Klein–Gordon levels of a spinless particle in a charge screened by an exponential cloud, from both sides

In the continuum in three dimensions (ħ = c = 1, unit mass), (E − V)²ψ = (1 − ∇²)ψ with V = −0.2(1/r + 0.01)e^(−0.02r). The less singular solution is taken at r = 0. Bound the lowest positive E for ℓ = 0, ℓ = 1 and ℓ = 2. Errors are relative to the binding energy 1 − E.

Bounds are rounded outwards (lower ones down, upper ones up). Errors come from the printed numbers.

In each sector, and for any φ(r), completing a square gives 1 − ∇² ≥ M = 1 + φ′ + (2ℓ + 2)φ/r − φ². A solution needs (E − V)² ≥ M somewhere, and V ≤ 0, so E ≥ inf L with L = V + √M. From above, a trial energy E < 1 is at or above the level once ⟨(E − V)²⟩ ≥ 1 + ⟨p²⟩ in some state, so any reduced radial function u gives E ≤ ⟨V⟩ + √(1 + ⟨p²⟩ − ⟨V²⟩ + ⟨V⟩²). From a simple start, and with coefficients from convex optimization, each step adds the term that does best and can be rounded and proved in interval arithmetic, with near ties going to the shorter formula. A few of the others, picked by rank, are compared with it, using unrounded and uncertified optima. The tables give L at a few radii, the lower bound's error, and the time to round and prove it. Errors are measured from the middle of a validated node count's interval.

Take ℓ = 0. As V ≥ −0.2/r, N = ½ + √(0.25 − 0.04) ≈ 0.958258 gives E ≥ N/√(N² + 0.04) ≥ 0.9789 (10%).
1. With φ = 0.06/r + 0.1995, M = 0.0564/r² + 0.37506/r + 0.96019975 and L ≥ 0.9798, tightest at r ≈ 2.0 and ∞.
2. Adding r/(20 + r) removes 84% of the error. That gain would be 96% as large with e^(−0.05r) and 47% with r/(400 + r²). With φ = 0.0418/r + 0.206 − 0.0106r/(20 + r), M = 0.04005276/r² + 0.3947784/r + 0.957564 − 0.03091384/(20 + r) + 0.0043672r/(20 + r) + 0.0106r/(20 + r)² − 0.00011236r²/(20 + r)² and L ≥ 0.98072, tightest at r ≈ 3.9 and ∞.
3. Adding r/(400 + r²) removes 94% of the error. That gain would be about as large with r e^(−0.05r) and 51% with 1/(2 + r). With φ = 0.04175/r + 0.20456 − 0.01r/(20 + r) + 0.1457r/(400 + r²), φ′ + 2φ/r = 0.04175/r² + 0.40912/r − 0.02(30 + r)/(20 + r)² + 0.1457(1200 + r²)/(400 + r²)² and L ≥ 0.9808884, tightest at r ≈ 2.8 and 11.
4. Adding e^(−0.5r) removes 39% of the error. That gain would be 93% as large with r/(25 + r²) and 63% with r e^(−0.2r). With φ = 0.04175/r + 0.20465 − 0.0101r/(20 + r) + 0.139r/(400 + r²) − 0.00036e^(−0.5r), φ′ + 2φ/r = 0.04175/r² + 0.4093/r − 0.0202(30 + r)/(20 + r)² + 0.139(1200 + r²)/(400 + r²)² + 0.00018(r − 4)e^(−0.5r)/r and L ≥ 0.9808923, tightest at r ≈ 2.9, 9.0 and ∞.
A node count gives 0.980898364 < E < 0.980898365.
step | L(0.9) | L(3) | L(6.2) | L(11) | L(20) | error | time
1 | 0.9825 | 0.9801 | 0.9808 | 0.9812 | 0.9814 | 5.8% | 40 ms
2 | 0.98160 | 0.98075 | 0.98079 | 0.98102 | 0.98136 | 0.93% | 0.1 s
3 | 0.9809737 | 0.9808887 | 0.9808955 | 0.9808885 | 0.9809737 | 0.052% | 0.3 s
4 | 0.9808988 | 0.9808928 | 0.9808940 | 0.9808948 | 0.9809931 | 0.032% | 0.5 s
u = r e^(−0.21r) has ⟨p²⟩ = 0.0441, ⟨V⟩ = −213003/5324000 ≈ −0.0400081 and ⟨V²⟩ ≈ 0.0033643, so the root is about 1.0209487 and E ≤ 0.980941 (0.22%). u = r^0.96 e^(−0.205r) has ⟨p²⟩ ≈ 0.045679348, ⟨V⟩ ≈ −0.040716411 and ⟨V²⟩ ≈ 0.003640093, so the root is about 1.021614938 and E ≤ 0.98089853 (0.00087%). The Schrödinger level, near 0.98199 with its rest mass, is too high by about 5.7%.

Take ℓ = 1. As V ≥ −0.2/r, N = ½ + √(2.25 − 0.04) ≈ 1.98661 gives E ≥ N/√(N² + 0.04) ≥ 0.99497 (62%).
1. With φ = 0.3/r + 0.084, M = 0.81/r² + 0.2856/r + 0.992944 and L ≥ 0.99639, tightest at r ≈ 14.
2. Adding 1/(100 + r) removes 88% of the error. That gain would be 97% as large with e^(−0.01r). With φ = 0.014/r + 0.079 + 2.5/(100 + r), M = 0.041804/r² + 0.313788/r + 0.993759 + 9.93/(r(100 + r)) − 0.395/(100 + r) − 8.75/(100 + r)² and L ≥ 0.996839, tightest at r ≈ 21.
3. Adding e^(−0.02r) removes 98% of the error. That gain would be 99.5% as large with r e^(−0.01r). With φ = 0.0134/r + 0.056 + 8.3/(100 + r) − 0.03863e^(−0.02r), φ′ + 4φ/r = 0.0402/r² + 0.224/r + 8.3(400 + 3r)/(r(100 + r)²) + 0.0007726(r − 200)e^(−0.02r)/r and L ≥ 0.9968974, tightest at r ≈ 14 and 36.
A node count gives 0.996898612 < E < 0.996898613.
step | L(6) | L(14) | L(23) | L(37) | L(60) | error | time
1 | 0.99970 | 0.99639 | 0.99669 | 0.99709 | 0.99736 | 16% | 50 ms
2 | 0.997412 | 0.996884 | 0.996842 | 0.996907 | 0.997005 | 1.9% | 0.1 s
3 | 0.9969115 | 0.9968975 | 0.9968981 | 0.9968975 | 0.9969078 | 0.039% | 0.2 s
u = r² e^(−0.1r) has ⟨p²⟩ = 0.01, ⟨V⟩ = −1300/161051 ≈ −0.008071977 and ⟨V²⟩ = 61/622080 ≈ 0.000098058, so the root is about 1.004971193 and E ≤ 0.99689922 (0.020%). u = r^1.97 e^(−0.0981r) has ⟨p²⟩ ≈ 0.009919706, ⟨V⟩ ≈ −0.008032312 and ⟨V²⟩ ≈ 0.000097816, so the root is about 1.004931046 and E ≤ 0.99689874 (0.0041%).

Take ℓ = 2. As V ≥ −0.2/r, N = ½ + √(6.25 − 0.04) ≈ 2.99199 gives E ≥ N/√(N² + 0.04) ≥ 0.99777 (372%).
1. With φ = 1/r + 0.0385, M = 4/r² + 0.154/r + 0.99851775 and L ≥ 0.999255, tightest at r ≈ 34 and ∞.
2. Adding e^(−0.005r) removes 94% of the error. That gain would be 99% as large with r/(200 + r). With φ = 0.009/r + 0.0312 + 0.039e^(−0.005r), M = 0.044919/r² + 0.1866384/r + 0.99902656 + 0.233298e^(−0.005r)/r − 0.0026286e^(−0.005r) − 0.001521e^(−0.01r) and L ≥ 0.999511, tightest at r ≈ 46.
3. Adding e^(−0.02r) removes 97% of the error. That gain would be 99.7% as large with 1/(50 + r). With φ = 0.0081/r + 0.029 + 0.04495e^(−0.005r) − 0.007077e^(−0.02r), φ′ + 6φ/r = 0.0405/r² + 0.174/r + 0.00022475(1200/r − 1)e^(−0.005r) + 0.00014154(r − 300)e^(−0.02r)/r and L ≥ 0.99952669, tightest at r ≈ 34 and 77.
A node count gives 0.999527117 < E < 0.999527118.
step | L(20) | L(35) | L(55) | L(83) | L(100) | error | time
1 | 1.000032 | 0.999256 | 0.999443 | 0.999638 | 0.999688 | 58% | 40 ms
2 | 0.999628 | 0.999520 | 0.999514 | 0.999531 | 0.999538 | 3.4% | 0.1 s
3 | 0.99952892 | 0.99952670 | 0.99952689 | 0.99952674 | 0.99952743 | 0.090% | 0.2 s
u = r³ e^(−0.061r) has ⟨p²⟩ = 0.003721, ⟨V⟩ ≈ −0.00232665 and ⟨V²⟩ ≈ 0.00000832, so the root is about 1.00185732 and E ≤ 0.9995307 (0.76%). u = r^2.78 e^(−0.0562r) has ⟨p²⟩ ≈ 0.00368245, ⟨V⟩ ≈ −0.00230970 and ⟨V²⟩ ≈ 0.00000849, so the root is about 1.00183796 and E ≤ 0.9995283 (0.25%).

Without the node counts, the best bounds above put the steps from one of these levels to the next between 0.0159988 and 0.0160065, and between 0.0026279 and 0.0026309.